Combining N-representability conditions on a budget: the π electrons of the benzenium ion with its C4–H10 bond stretched to 2.00 Å

The benzenium ion (C₆H₇⁺, SMILES C1=C[CH+]C=CC1, with its heavy atoms numbered from the left), with its C4–H10 bond stretched from 1.08 to 2.00 Å. Bond lengths in Å: C1–C2, C4–C5 1.37; C2–C3, C3–C4 1.40. We keep 4 electrons in 5 delocalized RHF/6-31G* orbitals, named by their main parts, and freeze the other 38. Filled in the mean field: 1 = p(C1) + p(C2) + p(C3) + p(C4) + p(C5), 2 = p(C1) + p(C2) − p(C4) − p(C5). Empty: 3 = p(C1) − p(C3) + p(C5), 4 = p(C1) − p(C2) + p(C4) − p(C5), 5 = p(C1) − p(C2) + p(C3) − p(C4) + p(C5).

H = Σ h_pq E_pq + ½ Σ (pq|rs)(E_pq E_rs − δ_qr E_ps), where E_pq = a_p†a_q + b_p†b_q, and a and b annihilate up and down electrons. Our bounds are for this finite model, defined by these rounded integrals, with h_pq = h_qp, (pq|rs) = (qp|rs) = (rs|pq) and all others zero. Repulsion integrals under 2 were replaced by their mean field. All energies are in millihartree.
h11 = −1533, h22 = −1404, h33 = −1214, h44 = −1130, h55 = −1012, h13 = 47, h15 = 22, h24 = 58, h35 = 60
(11|11) = 348, (11|22) = 308, (11|33) = 318, (11|44) = 309, (11|55) = 342, (22|22) = 326, (22|33) = 295, (22|44) = 330, (22|55) = 318, (33|33) = 352, (33|44) = 306, (33|55) = 330, (44|44) = 348, (44|55) = 330, (55|55) = 357
(12|12) = 92, (13|13) = 70, (14|14) = 49, (15|15) = 50, (23|23) = 57, (24|24) = 79, (25|25) = 52, (34|34) = 56, (35|35) = 92, (45|45) = 117
(11|13) = −39, (11|15) = −9, (11|24) = −44, (11|35) = −50, (22|13) = 23, (22|15) = −21, (22|24) = −5, (22|35) = 16, (33|13) = −30, (33|15) = 38, (33|24) = 17, (33|35) = −25, (44|13) = 26, (44|15) = −18, (44|24) = 3, (44|35) = 26, (55|13) = −26, (55|15) = −7, (55|24) = −31, (55|35) = −36
(12|14) = −36, (12|23) = 55, (12|25) = −28, (12|34) = 41, (12|45) = 98, (13|15) = −20, (13|24) = 37, (13|35) = 75, (14|23) = 7, (14|25) = 49, (14|34) = 18, (14|45) = −31, (15|24) = 40, (15|35) = −8, (23|25) = 12, (23|34) = 52, (23|45) = 67, (24|35) = 58, (25|34) = 27, (25|45) = −23, (34|45) = 55

What is the best lower bound on the energy E of the lowest singlet that we can find, if the conditions that we add to P, Q and G may cost 300 in all? The variational 2-RDM (two-electron reduced density matrix) lower bound, or bootstrap, is a semidefinite program. Its unknowns are the one- and two-body moments (expectation values), and it minimizes ⟨H⟩ under conditions that the true state meets. The moments that it finds, the minimizer, need not be those of any state. They can be taken real, and averaged over spin rotations and the changes of orbitals' signs that leave H unchanged. We start with the sum rules ⟨N⟩ = 4, ⟨E_pq N⟩ = 4⟨E_pq⟩ and ⟨S²⟩ = 0, and with ⟨O†O⟩ ≥ 0 for every O that removes two electrons (the P condition), adds two (Q) or moves one (G).

For orbital 1, say, α1 = a1†a1, β1 = b1†b1, α1′ = 1 − α1, n1 = E11, m1 = 2 − n1, and s1 and d1 project on single and double occupation. A configuration lists the number of electrons in each orbital. The upper bound comes from a trial state, here the lowest singlet eigenvector, at −4197.797. Its main configurations, with their weights rounded down, are 22000 94.0%, 20020 1.2%, 11011 1.1%, 20200 0.84%, 11110 0.80%, 02200 0.73%. Numbers are computed in floating point unless they are called proved. Proved bounds are rounded outwards. Unproved energies and gains can be off by 1 in their last digit, as we round them so that they add up. Working uses the printed numbers, an expectation value given without working uses the unrounded moments, and a 0 may be a small number rounded.

P, Q and G give −4202.014, which leaves a gap of 4.217. We show a few of the moments, rounded, in units of 10⁻⁴. We mostly pick ones that differ a lot from the trial state's, or that a test below depends on.
moment | meaning | trial state | minimizer
d3 | orbital 3 doubly occupied | 163 | 236
m1m2 | holes in orbital 1 times holes in orbital 2 | 230 | 559
m1n3 | holes in orbital 1 times electrons in orbital 3 | 425 | 705
m2n3 | holes in orbital 2 times electrons in orbital 3 | 479 | 791
n3n4 | electrons in orbital 3 times electrons in orbital 4 | 100 | 314
E43² | a pair from orbital 3 to orbital 4 | 295 | 336
E51E42 | electrons from orbital 1 to orbital 5 and from orbital 2 to orbital 4 | −766 | −1047
Against the trial state, the minimizer changes the terms of H that move no electrons by +7.89. Among the others, it saves most on moving two electrons from orbitals 1 and 2 to orbitals 4 and 5 (−2.55), then a pair from orbital 1 to orbital 3 (−2.30), then a pair from orbital 2 to orbital 3 (−1.45).
With K = n3 + n4 + n5 electrons excited, ⟨K(K − 1)⟩/⟨K⟩ would be 1 for double excitations alone. It is 1.04 in the trial state and 1.55 in the minimizer, whose excitations come in larger bunches.

Erdahl's T1 condition is ⟨O†O + OO†⟩ ≥ 0 for any sum O of products of three annihilators. The three-body terms cancel. T2 is like T1, but for products of a creator followed by two annihilators. The negative eigenvalues of the whole T1 matrix, over spin orbitals, add up to −932 in those units, with most weight on products of the orbitals 123 (21%), 134 (9%), 234 (7%) and 125 (6%). Those of T2 add up to −5371, led by 2†13 (5%), 1†12 (4%), 4†13 (4%) and 4†23 (4%).

To find the numbered tests, we scan thousands of simple inequalities at the minimizer, and pick a few that it breaks, favouring short ones with a large estimated gain.

(1) An orbital that is empty or doubly occupied acts as a spin ½ (Anderson's pseudospin), which adding a pair flips. W = ¼[(n3 − 1)(n4 − 1) + (E34² + E43²)] is a product of the pseudospins of orbitals 3 and 4. It is ¼ or −¾ if neither is singly occupied, and otherwise 0. So W ≤ ¼(1 − s4).
⟨¼(1 − s4) − W⟩ = ⟨¼ n3 + ½ d4 − ¼ n3n4 − ½ E43²⟩ = ¼(555) + ½(177) − ¼(314) − ½(336) = −19.25, which is impossible. The trial state gives 14.9.

(2) This tests the amplitude for moving two electrons from orbitals 1 and 2 to orbitals 4 and 5 with the T1 operators u = a1b2a3, v = a3a4b5 and w = a3b4a5, writing (u,v) for ⟨u†v + vu†⟩.
(u,u) = ⟨α1β2α3 + α1′β2′α3′⟩ = ⟨α3 + α1′β2′ − α1′α3 − β2′α3⟩ = 278 + 161 − 197 − 207 = 35
(v,v) = ⟨α3α4β5 + α3′α4′β5′⟩ = ⟨1 − α3 − α4 − β5 + α3α4 + α3β5 + α4β5⟩ = 10000 − 278 − 294 − 144 + 75 + 44 + 86 = 9489
(w,w) = ⟨α3β4α5 + α3′β4′α5′⟩ = ⟨1 − α3 − β4 − α5 + α3β4 + α3α5 + β4α5⟩ = 10000 − 278 − 294 − 144 + 83 + 34 + 86 = 9487
(u,v) = ⟨a4†b5†b2a1⟩ = −631
(u,w) = ⟨−a5†b4†b2a1⟩ = 577
(v,w) = ⟨−a4†b5†b4a5⟩ = −76
For O = 16u + v − w, (O,O) = 256(35) + 9489 + 9487 + 32(−631) − 32(577) − 2(−76) = −10568, which is impossible. The trial state gives 1987.

(3) This tests the amplitude for moving an electron from orbital 3 to orbital 5 with the T2 operators u = b3†a1a3, v = b1†a1a3 and w = b3†a1a5.
(u,u) = ⟨α1α3β3′ + α1′α3′β3⟩ = ⟨α3 − α1′α3 + α1′β3 − α3β3⟩ = 278 − 197 + 155 − 236 = 0
(v,v) = ⟨α1β1′α3 + α1′β1α3′⟩ = ⟨α1′ − α1′β1′ − α1′α3 + β1′α3⟩ = 294 − 222 − 197 + 155 = 30
(w,w) = ⟨α1β3′α5 + α1′β3α5′⟩ = ⟨α5 + α1′β3 − α1′α5 − β3α5⟩ = 144 + 155 − 86 − 44 = 169
(u,v) = ⟨b3†b1α1′ − b3†b1α3⟩ = −15 − (−1) = −14
(u,w) = ⟨a5†a3 − a5†a3α1′ − a5†a3β3⟩ = 24 − (−16) − (−7) = 47
(v,w) = ⟨−a3†b3†b1a5⟩ = 28
For O = 3u + v − w, (O,O) = 9(0) + 30 + 169 + 6(−14) − 6(47) − 2(28) = −223, which is impossible. The trial state gives 83.

(4) This tests the amplitude for moving two electrons from orbitals 1 and 2 to orbitals 4 and 5 with the T1 operators u = a1b2a3, v = b2a3a5 and w = a3a4b5.
(u,u) = ⟨α1β2α3 + α1′β2′α3′⟩ = ⟨α3 + α1′β2′ − α1′α3 − β2′α3⟩ = 278 + 161 − 197 − 207 = 35
(v,v) = ⟨β2α3α5 + β2′α3′α5′⟩ = ⟨β2′ − β2′α3 − β2′α5 + α3α5⟩ = 420 − 207 − 75 + 34 = 172
(w,w) = ⟨α3α4β5 + α3′α4′β5′⟩ = ⟨1 − α3 − α4 − β5 + α3α4 + α3β5 + α4β5⟩ = 10000 − 278 − 294 − 144 + 75 + 44 + 86 = 9489
(u,v) = ⟨−a5†a1β2′ + a5†a1α3⟩ = −(−17) + 20 = 37
(u,w) = ⟨a4†b5†b2a1⟩ = −631
(v,w) = ⟨a4†b5†b2a5⟩ = 0
For O = 15u − 3v + w, (O,O) = 225(35) + 9(172) + 9489 − 90(37) + 30(−631) − 6(0) = −3348, which is impossible. The trial state gives 7193.

Braces limit O to some orbitals. Three sets in braces give the orbitals for each of O's three factors.
A condition's cost is its number of Lagrange multipliers: one for an equation or inequality, and r(r + 1)/2 for each spin block with r rows, which makes 1000 for P, Q and G. Its least eigenvalue is that of its matrix at the current minimizer, in the moments' units, with a row for each distinct product of operators. Its gain is the rise in the bound when we add it and solve again.
These are the candidates, each tried on its own. Some come from the tests. The others are of types drawn at random, with any orbitals picked from many choices for a large estimated gain, at this minimizer or at the one with another candidate added.
condition | cost | least eigenvalue | gain
(a) (3) with any coefficients | 6 | −22 | 0.257
(b) (4) with any coefficients | 6 | −15 | 0.054
(c) T1 on {1,2,3} | 37 | 10 | 0.000
(d) T2 on {1,2} | 39 | 31 | 0.000
(e) T1 on {1,3}{1,3}{2,3,4} | 58 | −12 | 0.044
(f) T1 on {3}{2,4}{1,3,5} | 65 | −86 | 1.163
(g) T2 on {1,3,5}†{3}{1,5} | 99 | −30 | 0.289
(h) T1 on {4}{1,2,3,4}{1,2,4,5} | 192 | −42 | 0.481

Do the gains add? We try some pairs.
conditions | cost | sum of their gains | gain together
(a) and (c) | 43 | 0.257 | 0.257
(a) and (e) | 64 | 0.301 | 0.257
(b) and (c) | 43 | 0.054 | 0.054
(b) and (d) | 45 | 0.054 | 0.054
(b) and (e) | 64 | 0.098 | 0.071
(b) and (f) | 71 | 1.217 | 1.163
(b) and (g) | 105 | 0.343 | 0.289
(c) and (d) | 76 | 0.000 | 0.000
(c) and (f) | 102 | 1.163 | 1.163
(d) and (e) | 97 | 0.044 | 0.044
(d) and (g) | 138 | 0.289 | 0.289
(e) and (g) | 157 | 0.333 | 0.289
Of these pairs, (b) and (f) overlap most, by 0.054. No pair gains much more than its parts.

These are all the combinations that fit the budget and leave no room for another candidate.
conditions | cost | sum of their gains | gain together
(a), (b), (c), (d), (e) and (f) | 211 | 1.518 | 1.163
(a), (b), (c), (d), (e) and (g) | 245 | 0.644 | 0.302
(a), (b), (c), (d), (f) and (g) | 252 | 1.763 | 1.163
(a), (b), (c), (d) and (h) | 280 | 0.792 | 0.598
(a), (b), (c), (e), (f) and (g) | 271 | 1.807 | 1.163
(a), (b), (c), (e) and (h) | 299 | 0.836 | 0.598
(a), (b), (d), (e), (f) and (g) | 273 | 1.807 | 1.163
(a), (b), (f) and (h) | 269 | 1.955 | 1.442
(a), (c), (f) and (h) | 300 | 1.901 | 1.442
(a), (d), (e) and (h) | 295 | 0.782 | 0.595
(a), (g) and (h) | 297 | 1.027 | 0.616
(b), (c), (f) and (h) | 300 | 1.698 | 1.442
(b), (d), (e) and (h) | 295 | 0.579 | 0.532
(b), (g) and (h) | 297 | 0.824 | 0.608
(c), (d), (e), (f) and (g) | 298 | 1.496 | 1.163
(d), (f) and (h) | 296 | 1.644 | 1.442
We keep (a), (b), (f) and (h). Adding up the separate gains would have made the same choice.

The gap is now 2.775. What is still wrong with the minimizer?
moment | meaning | trial state | minimizer
m2 | holes in orbital 2 | 707 | 847
n3 | electrons in orbital 3 | 441 | 541
m2n4 | holes in orbital 2 times electrons in orbital 4 | 717 | 853
n4n5 | electrons in orbital 4 times electrons in orbital 5 | 126 | 214
E31E42 | electrons from orbital 1 to orbital 3 and from orbital 2 to orbital 4 | −1709 | −2024
Against the trial state, the minimizer changes the terms of H that move no electrons by +5.92. Among the others, it saves most on moving two electrons from orbitals 1 and 2 to orbitals 3 and 4 (−2.20), then two electrons from orbitals 1 and 2 to orbitals 4 and 5 (−1.39), then a pair from orbital 2 to orbital 3 (−1.14).
⟨K(K − 1)⟩/⟨K⟩ is 1.22, against 1.04 in the trial state.

The negative eigenvalues of T1 add up to −396, led by 123 (15%), 125 (12%), 124 (11%) and 224 (9%). Those of T2 add up to −2331, led by 3†24 (5%), 5†24 (4%), 2†13 (4%) and 1†12 (4%).

(5) This tests the amplitude for moving a pair from orbital 4 to orbital 5 with the T2 operators u = b5†a2a4, v = b4†a1a4 and w = b4†a2a5.
(u,u) = ⟨α2α4β5′ + α2′α4′β5⟩ = ⟨α4 − α2′α4 + α2′β5 − α4β5⟩ = 286 − 236 + 68 − 83 = 35
(v,v) = ⟨α1α4β4′ + α1′α4′β4⟩ = ⟨α4 − α1′α4 + α1′β4 − α4β4⟩ = 286 − 110 + 117 − 167 = 126
(w,w) = ⟨α2β4′α5 + α2′β4α5′⟩ = ⟨α5 + α2′β4 − α2′α5 − β4α5⟩ = 132 + 190 − 90 − 83 = 149
(u,v) = ⟨−a1†b5†b4a2⟩ = 66
(u,w) = ⟨−a5†b5†b4a4⟩ = −72
(v,w) = ⟨a2†a5†a4a1⟩ = −66
For O = 3u − v + w, (O,O) = 9(35) + 126 + 149 − 6(66) + 6(−72) − 2(−66) = −106, which is impossible. The trial state gives 121.

T2′ extends T2 by letting each of its two squares add its own single annihilators, on any of the same orbitals, to O.
Leaving out each addition in turn would lose 0.000, 0.000, 0.844 and 0.279. So (3) with any coefficients, for one, could now be dropped. For comparison, P, Q and G would leave 0.651 with all of T1 at a cost of 875, or 0.027 with all of T2′ at a cost of 10455.

For the conditions that we kept, the Lagrange multipliers write H as a constant plus terms with nonnegative expectation values (a sum-of-squares certificate, too long to print). Rounding them and the trial state, checking in exact arithmetic and rounding the result outwards proves −4200.573 ≤ E ≤ −4197.797.
Evaluating the certificate in the trial state shows where the remaining gap is, rounded so as to add up: 0.843 in P, 0.251 in Q, 1.050 in G, 0.210 in T1 on {3}{2,4}{1,3,5} and 0.421 in T1 on {4}{1,2,3,4}{1,2,4,5}. The other conditions have under 0.001 each.